Handy–Bessis bounds for the potential −2/r + 5r + r² (three dimensions, ℓ = 0)

A particle in three dimensions has H = p² + V(r), with V = −2/r + 5r + r² and ħ = 2m = 1. Its angular momentum is ℓ = 0. Bound the lowest level of this sector, E₀.

Bounds, including derived ones, are rounded outwards (lower ones down, upper ones up). Widths and widening factors come from the printed numbers.

The reduced radial function u obeys −u″ + Uu = Eu, with U = V, and vanishes at the origin like r. The lowest state has no node, so μₜ = ∫rᵗ Gu dr, with G = r, are the moments of a positive measure. For a test function Gh, (H − E)Gh = GR with
  R = −h″ − 2r⁻¹h′ + (r² + 5r − 2r⁻¹ − E)h.
At E = E₀, ∫GRu dr = 0. Taking h = rᵗ gives
  μₜ₊₂ + 5μₜ₊₁ − Eμₜ − 2μₜ₋₁ − t(t + 1)μₜ₋₂ = 0
With μ₀ = 1, in terms of E, μ₁ and μ₋₁,
  μ₂ = E − 5μ₁ + 2μ₋₁
  μ₃ = 2 − 5E + 25μ₁ + Eμ₁ − 8μ₋₁
  μ₄ = −4 + 25E + E² − 123μ₁ − 10Eμ₁ + 40μ₋₁ + 2Eμ₋₁
  μ₅ = 20 − 121E − 10E² + 617μ₁ + 75Eμ₁ + E²μ₁ − 196μ₋₁ − 18Eμ₋₁

Their Hankel matrix must be positive, also when weighted by r⁻¹. For instance,
  μ₂ − μ₁² = E − 5μ₁ + 2μ₋₁ − μ₁² ≥ 0
  μ₁μ₃ − μ₂² = −E² + 2μ₁ + 5Eμ₁ − 4Eμ₋₁ + Eμ₁² + 12μ₁μ₋₁ − 4μ₋₁² ≥ 0
Where that fails, some h has R > 0, which the integral above forbids at E₀. At E = 2,
  h = r² − 3r + 2.7
  h′ = 2r − 3
  h″ = 2
  R = r⁴ + 2r³ − 14.3r² + 17.5r − 5.4 + 0.6r⁻¹
R is positive for r > 0, with minimum 0.50 at r ≈ 0.231. As h > 0 too, the local energy E + R/h exceeds E, and E₀ > 2 (Barta).
At E = 6,
  h = r⁴ − 4r³ + 17r − 17.2
  h′ = 4r³ − 12r² + 17
  h″ = 12r² − 24r
  R = r⁶ + r⁵ − 26r⁴ + 39r³ + 55.8r² − 140r + 69.2 + 0.4r⁻¹
R is positive for r > 0, with minimum 0.26 at r ≈ 1.06. Here h changes sign at r ≈ 1.54. Kept only where h < 0, so that hR < 0, the test function is a trial state of energy below E, so E₀ < 6.
The table has the best bounds found as more moments are used, each with an exactly checked h. Diagonalization guides the search for E. The interval's width is relative to the first excitation energy in this sector, E₁ − E₀ ≈ 7.87.

moments up to | matrix size | E₀ | width | seconds
r² | 2 | none | — | 0.01
r⁴ | 3 | ≥ 2.7 | — | 0.02
r⁶ | 4 | [3.6, 5.7] | 0.27 | 0.03
r⁸ | 5 | [3.89, 4.200] | 0.039 | 0.03
r¹⁰ | 6 | [4.126, 4.183] | 0.0072 | 0.04
r¹² | 7 | [4.1507, 4.157] | 8.0×10⁻⁴ | 0.04
r¹⁴ | 8 | [4.1507, 4.15199] | 1.6×10⁻⁴ | 0.05
r¹⁶ | 9 | [4.15152, 4.151605] | 1.1×10⁻⁵ | 0.06
r²⁰ | 11 | [4.1515786, 4.1515802] | 2.0×10⁻⁷ | 0.09

With moments up to r⁸: leaving out the matrix weighted by r⁻¹ widens the interval to [−4.9, 6.2], by a factor of 36. Any positive factor may multiply both the measure and the test function, which changes the recursion. With moments up to r⁸, and factors scaled to the diagonalized state's size:

factor | E₀ | width
exp(−r) | [4.126, 4.24] | 0.014
exp(−2r) | [4.126, 4.165] | 0.0050
exp(−6r) | [4.145, 4.30] | 0.020
exp(−0.6r²) | ≤ 8.3 | —
exp(−1.4r²) | ≤ 4.1555 | —
exp(−3r²) | ≤ 4.45 | —

With the factor exp(−2r),
  R = −h″ + (4 − 2r⁻¹)h′ + (r² + 5r − 4 + 2r⁻¹ − E)h
  μₜ₊₂ + 5μₜ₊₁ − [4 + E]μₜ + 2(2t + 1)μₜ₋₁ − t(t + 1)μₜ₋₂ = 0
At E = 4.07,
  h = r⁴ − 2.4r³ − r² + 3.37r + 3.46
  h′ = 4r³ − 7.2r² − 2r + 3.37
  h″ = 12r² − 14.4r − 2
  R = r⁶ + 2.6r⁵ − 21.07r⁴ + 35.738r³ − 25.22r² + 8.9041r − 1.7022 + 0.18r⁻¹
R is positive for r > 0, with minimum 0.046 at r ≈ 0.452. Also h > 0, so E₀ > 4.07.
At E = 4.17,
  h = r⁶ − 2r⁵ − 11r⁴ + 29r³ + 11r² − 38.05r − 38
  h′ = 6r⁵ − 10r⁴ − 44r³ + 87r² + 22r − 38.05
  h″ = 30r⁴ − 40r³ − 132r² + 174r + 22
  R = r⁸ + 3r⁷ − 29.17r⁶ + 16.34r⁵ + 159.87r⁴ − 357.98r³ + 307.88r² − 117.1315r + 16.16 + 0.1r⁻¹
R is positive for r > 0, with minimum 0.021 at r ≈ 0.435. Here h changes sign at r ≈ 2.36, so E₀ < 4.17.

moments up to | E₀ with this factor | width | seconds
r² | ≥ 2.6 | — | 0.01
r⁴ | [2.7, 4.48] | 0.23 | 0.02
r⁶ | [4.09, 4.47] | 0.048 | 0.02
r⁸ | [4.126, 4.165] | 0.0050 | 0.03
r¹⁰ | [4.1501, 4.1532] | 3.9×10⁻⁴ | 0.04
r¹² | [4.15151, 4.15182] | 3.9×10⁻⁵ | 0.04
r¹⁴ | [4.151542, 4.1515832] | 5.2×10⁻⁶ | 0.05
r¹⁶ | [4.1515784, 4.1515826] | 5.3×10⁻⁷ | 0.06
r²⁰ | [4.15157940, 4.15157944] | 5.1×10⁻⁹ | 0.1

E₀ is concave in the coefficient of r⁻¹ in V, with slope ⟨r⁻¹⟩. The same method gives E₀ ≥ 3.9488401 at −2.1 and E₀ ≥ 4.3517322 at −1.9. The chords to E₀ ≤ 4.15157944 at −2 put ⟨r⁻¹⟩ in [2.001, 2.028], and diagonalization gives 2.014.

Perturbation theory about the Coulomb potential −4/r, whose lowest state is r exp(−2r), multiplies that state by 1 + h₁ + h₂ + …, with
  h₁ = (12r − 9r² − r³)/12
  h₂ = (21915r² − 23790r³ + 11550r⁴ + 3024r⁵ + 160r⁶)/46080
Its partial sums, of the terms as rounded, compare with the best bounds on E₀ as follows.

order | energy term | sum | (sum − nearer bound)/(E₁ − E₀)
0 and 1 | 4.5 | 4.500 | 0.044
2 | −437/512 ≈ −0.854 | 3.646 | −0.064
3 | 36333/16384 ≈ 2.218 | 5.864 | 0.22
4 | ≈ −10.132 | −4.268 | −1.1
5 | ≈ 62.503 | 58.235 | 6.9
6 | ≈ −487.351 | −429.116 | −55

Let E* be the lowest level for ℓ = 1. With test functions r² exp(−2r) h,
  R = −h″ + (4 − 4r⁻¹)h′ + (r² + 5r − 4 + 6r⁻¹ − E)h
  μₜ₊₂ + 5μₜ₊₁ − [4 + E]μₜ + 2(2t + 3)μₜ₋₁ − t(t + 3)μₜ₋₂ = 0
  μ₂ = 4 + E − 5μ₁ − 6μ₋₁
  μ₃ = −30 − 5E + 29μ₁ + Eμ₁ + 34μ₋₁
  μ₄ = 176 + 33E + E² − 179μ₁ − 10Eμ₁ − 194μ₋₁ − 6Eμ₋₁
At E = 9.2,
  h = r⁴ − 3.4r³ + r² + 3.8r + 2.8
  h′ = 4r³ − 10.2r² + 2r + 3.8
  h″ = 12r² − 20.4r + 2
  R = r⁶ + 1.6r⁵ − 29.2r⁴ + 75.68r³ − 80.6r² + 39.04r − 8.96 + 1.6r⁻¹
R is positive for r > 0, with minimum 0.14 at r ≈ 1.79. Also h > 0, so E* > 9.2.
At E = 9.44,
  h = r⁶ − 3r⁵ − 13r⁴ + 53.6r³ − 20r² − 52.5r − 33.8
  h′ = 6r⁵ − 15r⁴ − 52r³ + 160.8r² − 40r − 52.5
  h″ = 30r⁴ − 60r³ − 156r² + 321.6r − 40
  R = r⁸ + 2r⁷ − 41.44r⁶ + 58.92r⁵ + 290.72r⁴ − 1038.884r³ + 1301.3r² − 708.2r + 129.272 + 7.2r⁻¹
R is positive for r > 0, with minimum 0.15 at r ≈ 0.685. Here h changes sign at r ≈ 2.70, so E* < 9.44.
Moments up to r²⁰ put E* in [9.39385214, 9.39385233], and E* − E₀ in [5.24227270, 5.24227293].